¹⁰⁰Zr in the d5/2–s1/2–d3/2–g7/2 shell model with a Gaussian force, spin 2

¹⁰⁰Zr is modelled as ten neutrons outside an inert ⁹⁰Zr core, in the finite basis of the orbits 1d5/2, 2s1/2, 1d3/2 and 0g7/2 at ε = 0, 1.2, 2 and 2.2 MeV. They interact only through the force v exp(−r₁₂²/b²), for oscillator orbitals of length b, with v = −30 MeV in spin singlets and 0 MeV in triplets. Bound E, the lowest of the 1,935 levels with spin I = 2.

Bounds are rounded outwards (lower ones down, upper ones up). Gaps come from the printed numbers.

Some diagonal elements of the interaction V, in MeV:
s1/2–s1/2, J = 0: −1.53
s1/2–d3/2, J = 1, 2: 0, −0.64
s1/2–g7/2, J = 3, 4: 0, −0.44
d3/2–d3/2, J = 0, 2: −0.99, −0.32
d3/2–g7/2, J = 2…5: −0.77, −0.22, −0.25, −0.05
g7/2–g7/2, J = 0, 2, 4, 6: −1.33, −0.64, −0.30, −0.16
Between J = 0 pairs in d5/2, s1/2, d3/2, g7/2, V ≈ [−1.49, −0.60, −1.22, −0.48; −0.60, −1.53, −0.49, −0.21; −1.22, −0.49, −0.99, −0.39; −0.48, −0.21, −0.39, −1.33].

Average over all determinants of (d5/2)⁶ (s1/2)² (d3/2)². Pair counts times means of the unrounded V are 15·(−0.451) for d5/2–d5/2, 12·(−0.399) for d5/2–s1/2, 12·(−0.475) for d5/2–d3/2, 1·(−1.533) for s1/2–s1/2, 4·(−0.399) for s1/2–d3/2 and 1·(−0.435) for d3/2–d3/2. With Σε = 6.4, this centroid, taken without regard to spin, is −14.42.

H is the sum over 45 pairs of V + (ε₁ + ε₂)/9, whose lowest eigenvalues are at least −2.928 (J = 0), −2.109 (J = 2), −1.386 (J = 4) and −0.903 (J = 0). So E ≥ 45·(−2.928) ≥ −131.76. By Yang's bound one pair state holds at most 10·12/(2·20) = 3 pairs, so filling the multiplets gives E ≥ 3·(−2.928) + 15·(−2.109) + 27·(−1.386) ≥ −77.85.

Minimizing ⟨H⟩ over two-body density matrices that obey necessary conditions gives a lower bound. Coupled to good angular momentum, the matrix has 94 entries, with ⟨I²⟩ = 6 (which fixes the spin only on average). D, Q and G require ⟨O†O⟩ ≥ 0 for O = aa, a†a† and a†a, and T1 and T2 require ⟨O†O + OO†⟩ ≥ 0 for a†a†a† and a†a†a, in blocks labelled by the rank of O. Where a row's optimum clearly violates a block not yet imposed, one is named.
conditions | blocks, largest size | E ≥ | gap | violated eigenvalue | time
D | 7, 8 | −95.58 | 2571% | G(1): −11 | 40 ms
DQ | 14, 8 | −79.34 | 2054% | G(1): −4.0 | 80 ms
DG | 15, 13 | −15.89 | 33% | Q(0): −0.20 | 0.1 s
DQG | 22, 13 | −15.76 | 29% | T2(3/2): −0.031 | 0.1 s
+T1 | 31, 28 | −15.70 | 27% | T2(3/2): −0.018 | 0.5 s
+T2 | 41, 89 | −15.57 | 23% | – | 4 s
From above, diagonalization (15,585 states, 2 s) gives −14.86. So −15.57 ≤ E ≤ −14.86 MeV, with the lower bound from the +T2 row, whose own certificate isn't printed. Gaps to that upper bound are shares of 3.14 MeV, the depth of V's lowest eigenvalue.

In the trial state, the DQG certificate's squares make up its gap of 0.90 MeV (G 95%, D 3%, Q 2%). Of its 8 G blocks, these matter most. Listed, from unrounded values, are the lowest eigenvalue at the DQ optimum, the MeV lost if the block is dropped, its squares' value in the trial state, and the main transitions in its leading square.
block | eigenvalue | loss | value | transitions
(1) | −4.00 | 15 | 0.27 | 31% d5/2→d5/2, 30% d3/2→d5/2, 15% g7/2→g7/2
(3) | −4.00 | 0.86 | 0.32 | 40% g7/2→g7/2, 14% d5/2→d5/2, 13% g7/2→d3/2
(2) | −4.00 | 0.28 | 0.18 | 26% g7/2→d3/2, 24% g7/2→d5/2, 20% d3/2→d5/2
(4) | −2.90 | 0.064 | 0.06 | 35% g7/2→d5/2, 29% d3/2→d5/2, 18% g7/2→s1/2
(5) | −2.06 | 0.0057 | 0.01 | 90% g7/2→g7/2, 7% d5/2→d5/2

The orbits' occupations (uncertified), and the number of pairs in the fullest J = 0 state:
optimum | d5/2 | s1/2 | d3/2 | g7/2 | pairs
DQ | 3.00 | 1.00 | 2.00 | 4.00 | 26.29
DQG | 5.71 | 1.86 | 2.18 | 0.26 | 1.41
+T1 | 5.71 | 1.85 | 2.16 | 0.28 | 1.46
+T2 | 5.70 | 1.87 | 2.20 | 0.24 | 1.40
diagonalization | 5.83 | 1.83 | 2.23 | 0.11 | 0.96

The lowest level of each of these spins, with the same H, has these two lower bounds and upper bound:
I | DQG | +T2 | E ≤
0 | −15.91 | −15.78 | −15.76
2 | −15.76 | −15.57 | −14.86
4 | −15.35 | −14.96 | −13.47
6 | −14.67 | −13.97 | −12.21
8 | −13.70 | −12.60 | −11.39
10 | −12.42 | −10.84 | −9.95
Above the I = 0 level, I = 2 lies at 0.19 to 0.92, I = 4 lies at 0.80 to 2.31 and I = 6 lies at 1.79 to 3.57 MeV, and I = 8 and 10 lie above it too. A mixture of the I = 0 and 10 trial states has the same ⟨I²⟩ as I = 2 and an energy of at most −15.44, so no further positivity condition could lift that spin's bound above that energy.